8 to 18 fermions held together by a Gaussian well in one dimension

N identical fermions move in the one-dimensional continuum at zero total momentum, with H = Σpᵢ²/2m + Σv(rᵢⱼ) over all pairs and v(r) = −8 exp(−r²). Units are ħ = m = 1. They have three spin states. Bound the bottom E of the spectrum when these hold 3 + 3 + 2, 4 + 3 + 3, 4 + 4 + 4 or 6 + 6 + 6 particles.

Bounds are rounded outwards (lower ones down, upper ones up), with each boson energy in the summary rounded up. Gaps come from the printed numbers.

Pairs. At zero total momentum H is the sum over pairs of ap² + v with a = 2/N (Hall–Post), so an even pair is above that operator's lowest even level, and an odd pair above its lowest odd one (0 if there is none). Even pairs outnumber odd ones by at most Σ(column − row) over the Young diagram whose columns are the spin populations.
Stars. H is also half the sum, over each choice of a central particle, of the others moving independently around it in ap² + v with a = 1/(N − 1) (Lévy-Leblond). They must fill its levels by Pauli's rule. Let Fₙ be the sum of the lowest n, and F′ₙ the same for particles that must vanish at the centre, which see each odd level twice. A spin state with n particles then contributes [(N − n)Fₙ + nF′ₙ₋₁]/2.
Upper bounds come from determinants of oscillator orbitals, the lowest being exp(−r²/2s). With Q quanta, their internal kinetic energy is (Q + (1/2)(N − 1))/2s, and their potential energy is a sum of Talmi integrals Iₖ, the means of v in the densities r²ᵏ exp(−r²/2s). As v is concave in r², any tangent α + λr² lies above it, and that solvable problem bounds E from the same side (envelope theory).

N = 3 + 3 + 2. At a = 1/4 the even and odd levels are at least −6.681 and −4.246. The diagram gives 0, so at least 14 of the 28 pairs are odd, and E ≥ 14 × (−6.681) + 14 × (−4.246) ≥ −153.0. At a = 1/7 the lowest states are at or above −6.985, −5.069, −3.393 and −1.981, so E ≥ 5 F₃ + 3 F′₂ + 3 F₂ + F′₁ = 5 × (−15.447) + 3 × (−10.138) + 3 × (−12.054) + 1 × (−5.069) ≥ −148.9. The determinant has Q = 7 and ⟨H⟩ = 5.25/s + (777/64)I₀ + (187/16)I₁ − (69/32)I₂ + (75/16)I₃ + (105/64)I₄. At s = 0.129, I₀, I₁, … ≈ −7.133, −5.670, −4.507, −3.583, −2.848, so ⟨H⟩ ≈ 40.7 − 164.6 and E ≤ −123.9. The tangent at r = 0.556 has α ≈ −7.688 and λ ≈ 5.873, so E ≤ 28α + 10.5√(16λ) ≤ −113.4.

N = 4 + 3 + 3. At a = 1/5 the even and odd levels are at least −6.811 and −4.595. The diagram gives −3, so at least 24 of the 45 pairs are odd, and E ≥ 21 × (−6.811) + 24 × (−4.595) ≥ −253.4. At a = 1/9 the lowest states are at or above −7.100, −5.386, −3.856, −2.525 and −1.416, so E ≥ 3 F₄ + 2 F′₃ + 7 F₃ + 3 F′₂ = 3 × (−18.867) + 2 × (−13.297) + 7 × (−16.342) + 3 × (−10.772) ≥ −230.0. The determinant has Q = 12 and ⟨H⟩ = 8.25/s + (549/32)I₀ + (647/32)I₁ − (183/16)I₂ + (375/16)I₃ − (455/32)I₄ + (315/32)I₅. At s = 0.121, I₀, I₁, … ≈ −7.178, −5.780, −4.654, −3.747, −3.017, −2.429, so ⟨H⟩ ≈ 68.2 − 255.6 and E ≤ −187.4. The tangent at r = 0.587 has α ≈ −7.621 and λ ≈ 5.668, so E ≤ 45α + 16.5√(20λ) ≤ −167.2.

N = 4 + 4 + 4. At a = 1/6 the even and odd levels are at least −6.909 and −4.859. The diagram gives −6, so at least 36 of the 66 pairs are odd, and E ≥ 30 × (−6.909) + 36 × (−4.859) ≥ −382.2. At a = 1/11 the lowest states are at or above −7.182, −5.617, −4.200, −2.942 and −1.859, so E ≥ 12 F₄ + 6 F′₃ = 12 × (−19.941) + 6 × (−14.176) ≥ −324.4. The determinant has Q = 18 and ⟨H⟩ = 11.75/s + ⟨V⟩. At s = 0.115, ⟨H⟩ ≈ 102.2 − 364.7 and E ≤ −262.5. The tangent at r = 0.61 has α ≈ −7.566 and λ ≈ 5.514, so E ≤ 66α + 23.5√(24λ) ≤ −229.0.

N = 6 + 6 + 6. At a = 1/9 the even and odd levels are at least −7.100 and −5.386. The diagram gives −27, so at least 90 of the 153 pairs are odd, and E ≥ 63 × (−7.100) + 90 × (−5.386) ≥ −933. At a = 1/17 the lowest states are at or above −7.337, −6.055, −4.867, −3.779, −2.797, −1.929 and −1.186, so E ≥ 18 F₆ + 9 F′₅ = 18 × (−26.764) + 9 × (−21.597) ≥ −677. The determinant has Q = 45 and ⟨H⟩ = 26.75/s + ⟨V⟩. At s = 0.107, ⟨H⟩ ≈ 250 − 771 and E ≤ −521. The tangent at r = 0.686 has α ≈ −7.349 and λ ≈ 4.997, so E ≤ 153α + 53.5√(36λ) ≤ −406.

Summary. The first bound puts every pair in the even level. The gap is between the best lower bound and the upper one, relative to the size of the lower bound.
N | no Pauli rule | parity | stars | upper bound | gap
3 + 3 + 2 | −187.1 | −153.0 | −148.9 | −123.9 | 17% (stars)
4 + 3 + 3 | −306.5 | −253.4 | −230.0 | −187.4 | 19% (stars)
4 + 4 + 4 | −456.0 | −382.2 | −324.4 | −262.5 | 19% (stars)
6 + 6 + 6 | −1087 | −933 | −677 | −521 | 23% (stars)
Subtracting the energy of a Gaussian state of as many bosons proves that antisymmetry costs at least −148.9 + 186.9 = 38.0 for N = 8, −230.0 + 306.4 = 76.4 for N = 10, −324.4 + 455.8 = 131.4 for N = 12 and −677 + 1086 = 409 for N = 18.